A ground-state bootstrap for a spin-½ chain with XXZ, XZ and ZX terms

Each site n ∈ ℤ has a spin ½, with Pauli matrices Xₙ, Yₙ, Zₙ, and

H = Σₙ [XₙXₙ₊₁Zₙ₊₂ − XₙZₙ₊₁ − 0.5 ZₙXₙ₊₁].

Without a trial state, bound ⟨XₙZₙ₊₁⟩ and the energy per site, e, in every translation-invariant ground state.

Bounds are rounded outwards (lower ones down, upper ones up). Widths and percentages come from the printed bounds.

A ground state is stationary and no local operator A can lower its energy, so ⟨[H, A]⟩ = 0 and ⟨A†[H, A]⟩ ≥ 0. Here

[H, Xₙ] = 2i(−Xₙ₋₁Yₙ − 0.5YₙXₙ₊₁ + Xₙ₋₂Xₙ₋₁Yₙ),
[H, Yₙ] = 2i(Xₙ₋₁Xₙ − 0.5Zₙ₋₁Zₙ + 0.5XₙXₙ₊₁ − ZₙZₙ₊₁ − Xₙ₋₂Xₙ₋₁Xₙ + Xₙ₋₁ZₙZₙ₊₁ + ZₙXₙ₊₁Zₙ₊₂),
[H, Zₙ] = 2i(0.5Zₙ₋₁Yₙ + YₙZₙ₊₁ − Xₙ₋₁YₙZₙ₊₁ − YₙXₙ₊₁Zₙ₊₂).

A semidefinite program over locally translation-invariant density matrices on four spins gives only ⟨XₙZₙ₊₁⟩ ≥ −0.708. Each line adds one equation, or the real part of one inequality, rescaled and with its strings translated to the origin. It was picked for its gain and brevity, from up to 12 violated ones tried at that step. Its value at the previous optimum and the program's new bound follow. Any last steps that gained almost nothing are left out.
- A = Z₁ − 2iY₁Z₂: ⟨8X₁ + 26X₁Z₂ + 5Z₁X₂ − 4Z₁Z₃ − 28X₁X₂Z₃⟩ ≥ 8 (was −18.38), and now ⟨XₙZₙ₊₁⟩ ≥ −0.479.
- A = X₁Y₂: ⟨2X₁ + 2Z₁Z₂ − 2X₁X₃ + X₁X₂X₃ − 2X₁Y₂Y₃ − 2X₁Z₂Z₃ + 2X₁X₂Y₃Y₄ + 2X₁Z₂X₃Z₄⟩ = 0 (was 3.50), and now ⟨XₙZₙ₊₁⟩ ≥ −0.405.
- A = X₁X₂ − Y₁Y₂ + iZ₁Y₂: ⟨12X₁Z₂ + 7Z₁X₂ + 4X₁Z₃ + 2Z₁X₃ − 4X₁X₂Z₃ + 2X₁Z₂X₃ − 2Y₁Y₂Z₃ + Z₁Z₂Z₃ − 4X₁X₂Z₄ − 6X₁X₂X₃Z₄ + 2Y₁Y₂X₃Z₄⟩ ≥ 0 (was −4.04), and now ⟨XₙZₙ₊₁⟩ ≥ −0.382.
- A = Z₁ + X₂ − 2iY₁Z₂: ⟨4X₁ + 14X₁Z₂ + 2Y₁Y₂ − Z₁X₂ − 2Z₁Z₃ − 15X₁X₂Z₃ − 2X₁Y₂Y₃ + 4X₁Z₂X₃⟩ ≥ 4 (was 2.28), and now ⟨XₙZₙ₊₁⟩ ≥ −0.357.

Starting afresh from ⟨XₙZₙ₊₁⟩ ≤ 0.708:
- A = X₁Y₂: ⟨2X₁ + 2Z₁Z₂ − 2X₁X₃ + X₁X₂X₃ − 2X₁Y₂Y₃ − 2X₁Z₂Z₃ + 2X₁X₂Y₃Y₄ + 2X₁Z₂X₃Z₄⟩ = 0 (was 2.00), and now ⟨XₙZₙ₊₁⟩ ≤ 0.674.
- A = Y₁X₂: ⟨X₁ + 2Z₁Z₃ + 2X₁X₂X₃ − Y₁Y₂X₃ − Z₁Z₂X₃ − 2X₁X₂X₃X₄⟩ = 0 (was 0.48), and now ⟨XₙZₙ₊₁⟩ ≤ 0.670.

Starting afresh from e ≤ 1.333:
- A = 2Y₁ − iX₁X₂ + 2iZ₁Z₂: ⟨8X₁ + 20X₁Z₂ − 8Y₁Y₂ + 13Z₁X₂ − 4X₁X₃ − 4Z₁Z₃ − 22X₁X₂Z₃ + 4X₁Y₂Y₃ − 4X₁Z₂X₃ + 4X₁X₂X₄⟩ ≥ 10 (was −45.22), and now e ≤ 0.020.
- A = X₂ + iX₁Y₂: ⟨2X₁ + 4X₁Z₂ + Z₁X₂ − X₁X₃ − 5X₁X₂Z₃⟩ ≥ 2 (was 0.60), and now e ≤ −0.090.
- A = Y₁Y₂ − Z₁X₂ − 2iZ₁Y₂: ⟨2X₁ − 2Z₁ − 6X₁Z₂ − 8Z₁X₂ + X₁X₃ + Z₁Z₃ + 3X₁X₂Z₃ − 2X₁Z₂X₃ + 2Z₁X₂Z₃ + 4X₁X₂X₃Z₄⟩ ≤ 0 (was 3.53), and now e ≤ −0.127.

The state may be averaged over complex conjugation and over the Pauli strings that commute with H, which settles many equations. With the remaining ones that fit the window (for single strings A within it), and the inequalities of all A on k adjacent spins, the bounds are as follows. Widths are those of e, relative to the estimate |e| ≈ 1.30954 from the trial state below.

spins | k | equations | ⟨XₙZₙ₊₁⟩ | e | width / |e| | time
3 | 1 | 1 | −0.572 to 0.708 | −1.595 to 0.001 | 122% | 0.07 s
4 | 2 | 6 | −0.220 to 0.665 | −1.327 to −0.375 | 73% | 0.1 s
5 | 3 | 28 | 0.258 to 0.605 | −1.324 to −0.851 | 36% | 2 s
6 | 3 | 121 | 0.427 to 0.592 | −1.313 to −1.014 | 23% | 34 s

A matrix-product state of bond dimension 32 has ⟨XₙZₙ₊₁⟩ = 0.5861 and proves e ≤ −1.30954. On five spins:

conditions | ⟨XₙZₙ₊₁⟩
equations only | −0.622 to 0.622
equations, k = 1 | −0.401 to 0.622
equations, k = 2 | −0.118 to 0.622
equations, k = 3 | 0.258 to 0.605
e ≤ −1.30954 only | 0.548 to 0.614
equations, k = 3, e ≤ −1.30954 | 0.565 to 0.603

The interval from commutators, of width 0.347, is 5.3 times wider than the one from the trial energy, of width 0.066. On five spins positivity alone gives e ≥ −1.324, and commutators add nothing to these digits. Without a trial state, the best bounds are 0.427 ≤ ⟨XₙZₙ₊₁⟩ ≤ 0.592 and −1.313 ≤ e ≤ −1.014. They come from the first table's row for six spins. The programs' certificates are not printed.